Ground state of 12 particles with the inverse-cube repulsion 1/r³ in a hard-walled ball

12 identical classical particles are confined to the ball ρ ≤ 1 in 3 dimensions. Each of the 66 pairs adds v = 1/r³, with r the straight-line distance. Enclose the lowest energy E₀ over all configurations.

Bounds are rounded outwards (lower ones down, upper ones up). Gaps come from the printed bounds.

The tangent in r² at r = 1.48 gives v ≥ 0.77117 − 0.21125r² (rounded outwards). All points lie in a ball of squared radius 1, so Σ_pairs r² ≤ 144, and E₀ ≥ 20.4.

The best of 600 numerical descents (point group Ih), with its particles grouped by ρ, and with distances and energies from the unrounded positions:
particles | ρ | nearest r | Σv within
12 | 1 | 1.051 | 32.64941
The total, verified and rounded up, gives E₀ ≤ 32.6495.

Let K(x, x′) = Σ_m K_m(ρ, ρ′) P_m(cos γ), with Legendre polynomials of the angle γ at the centre. If each K_m is a positive semidefinite form in a few functions of ρ, then Σ_ij K, with i = j included, is a sum of squares. Subtracting it and sharing the one-body terms among the pairs gives E₀ ≥ 66 min [v − 2K(x, x′) + W(x) + W(x′)] with W = −K(x, x)/11. With functions adapted to the trial configuration above, a semidefinite program picks K at sampled positions, and the minimum is then bounded rigorously on small cells that cover all positions. Its dual, the relaxed optimum, is a pair distribution that no configuration need have. The table gives its (uncertified) particle count and mean ρ. Gaps are relative to 12a|v′(a)| = 31.1, with a = 1.05 the median nearest distance.
functions for m = 0, 1, … | relaxed optimum | lower bound | gap | seconds
2 1 1 | 12 at 1 | 26.67 | 19% | 7.4
3 2 1 1 1 | 12 at 1 | 32.6451 | 0.014% | 5.4

A harmonic costs nothing on a thin shell where its own sum vanishes. On the trial's largest row, the unrounded angles give Σ_ij P_m(cos γ) = 0 for m = 1 to 4. Most of the best kernel's gap of 0.0044 is lost in passing from sampled positions to whole cells.

In all, 32.6451 ≤ E₀ ≤ 32.6495, a gap of 0.014% against the tangent's 39%.